Grand potential of free fermions on the dual martini lattice at T = 1

The infinite dual martini lattice has sites A and B in each cell (r₁,r₂). The bonds are A–A(1,0), A–A(0,1), A–A(1,−1), A–B, A–B(−1,0), A–B(0,−1) and their translates, where a bare letter means cell 0. Spinless fermions hop with the one-particle matrix h, whose elements are −1 on every bond, at zero chemical potential. With Boltzmann's constant 1, bound W = −T ln 2 − Ω, where Ω is the grand potential per site.

Bounds are rounded outwards (lower ones down, upper ones up), and the gaps between them come from the printed numbers.

Over h's eigenvalues ε, Ω = ⟨ε⟩/2 − T⟨ln 2cosh(ε/2T)⟩. So W is the mean of g(x) = ln cosh((1/2)√x) over the spectrum of x = h². As a sum of T ln(1 + x/ν²) over Matsubara frequencies ν, g has derivatives of alternating sign. The absolute entries of h map the site weights (2, 1) to (15, 6), at most 15/2 times as much, so x ≤ 225/4.

Summing the squares in a row of hᵏ gives the diagonal of h²ᵏ.
At A, h²: 9×1² = 9; h⁴: 9² + 6×3² + 12×2² + 12×1² = 195; h⁶: 6×25² + 24² + 3×15² + 6×10² + 9×8² + 6×6² + 18×3² + 3×2² + 12×1² = 6579; h⁸: 195² + 6×131² + 6×86² + 3×74² + 6×62² + 3×60² + 6×43² + 12×25² + 6×21² + 3×16² + 6×15² + 6×12² + 9×6² + 18×4² + 6×3² + 12×1² = 260559.
At B, h²: 3×1² = 3; h⁴: 3² + 6×2² + 12×1² = 45; h⁶: 3×15² + 3×8² + 7×6² + 6×5² + 6×3² + 9×2² + 12×1² = 1371; h⁸: 3×74² + 3×60² + 45² + 6×43² + 6×29² + 6×21² + 3×16² + 6×14² + 6×12² + 6×10² + 3×6² + 6×4² + 18×3² + 12×1² = 51825.

For k = 0, 1, …, the moments mₖ = ⟨xᵏ⟩ begin 1, 6, 120, 3975, 156192, 6590331, 289488081, 13064429202. The means of (225/4 − x)xᵏ begin 201/4, 435/2, 2775, 269607/4, 2195469, 324872151/4.

A Gauss, Radau or Lobatto rule replaces the spectrum by a few weighted nodes with the same moments up to order K, fixing none, one or both ends of x's range as nodes. The others are the roots of a polynomial that is orthogonal under the weight which vanishes at those ends. The rule integrates a Hermite interpolant of g, whose remainder has one sign, so rules with a node at 0 give lower bounds and the others upper bounds.
K = 1: Lobatto gives (67/75) g(0) + (8/75) g(225/4), so W ≥ 0.326.
   Gauss gives g(6), so W ≤ 0.615.
K = 2: Radau gives (7/10) g(0) + (3/10) g(20), so W ≥ 0.466.
   Radau gives 0.9678 g(290/67) + 0.03220 g(225/4) ≈ 0.4498 + 0.0984, so W ≤ 0.549.
K = 3: Lobatto gives (546/925) g(0) + 0.3920 g(370/29) + 0.01776 g(225/4) ≈ 0 + 0.439 + 0.054, so W ≥ 0.493.
   Gauss, from the roots of 4x² − 155x + 450, gives 0.91245 g((155 − 5√673)/8) + 0.087545 g((155 + 5√673)/8) ≈ 0.321 + 0.201, so W ≤ 0.522.
K = 4: Radau, from the roots of 150x² − 7304x + 46705, gives 0.4471 g(0) + 0.49887 g(7.5719) + 0.05405 g(41.12) ≈ 0 + 0.3714 + 0.1359, so W ≥ 0.5073.
   Radau, from the roots of 23400x² − 706889x + 1767430, gives 0.87929 g(2.7508) + 0.11144 g(27.458) + 0.009269 g(225/4) ≈ 0.27296 + 0.21532 + 0.02834, so W ≤ 0.5167.
K = 5: Lobatto, from the roots of x² − 41.7393x + 222.643, gives 0.3900 g(0) + 0.53929 g(6.2786) + 0.065514 g(35.461) + 0.005170 g(225/4) ≈ 0 + 0.34416 + 0.14982 + 0.01581, so W ≥ 0.5097.
   Gauss, from the roots of 2983x³ − 187634x² + 2571101x − 4767951, gives 0.806956 g(2.19325) + 0.1552 g(16.48) + 0.03781 g(44.23) ≈ 0.2036 + 0.2101 + 0.0996, so W ≤ 0.5133.

Gaps are relative to the last row's midpoint, W ≈ 0.512, and some odd K are skipped.
K | W ≥ | W ≤ | gap/W
6 | 0.5110 | 0.5124 | 0.27%
7 | 0.51131 | 0.51181 | 0.098%
8 | 0.51149 | 0.51169 | 0.039%
10 | 0.511565 | 0.511596 | 0.0061%
12 | 0.5115768 | 0.5115816 | 0.00094%
14 | 0.51157839 | 0.51157916 | 0.00015%
15 | 0.51157854 | 0.51157885 | 6.1×10⁻⁵%
These rules and 20 exact moments took 0.1 s. The high-temperature series begins 3/4 − 5/8 + 265/192 − 27659/6720 ≈ −2.611, with growing terms from the second on. At K = 8, knowing only x ≤ 225/2 gives W ≤ 0.51175, and having no ceiling W ≤ 0.51181, which multiply the gap by 1.3 and 1.6.

Now reverse the hopping's sign on the A–A(0,1) and A–A(1,−1) bonds.
At A, h²: 9×1² = 9; h⁴: 9² + 2×3² + 8×2² + 16×1² = 147; h⁶: 4×21² + 2×17² + 2×11² + 3×8² + 7² + 4×6² + 4×4² + 14×3² + 11×2² + 16×1² = 3219.
At B, h²: 3×1² = 3; h⁴: 3² + 2×2² + 12×1² = 29; h⁶: 2×11² + 7² + 6×3² + 12×2² + 18×1² = 411.
The moments become 1, 6, 88, 1815, 45600, 1292731, …, first differing at m₂. With the same K for both models, it takes K = 4 to prove that this lowers Ω, by W ≥ 0.5285 against the old bound, W ≤ 0.5167.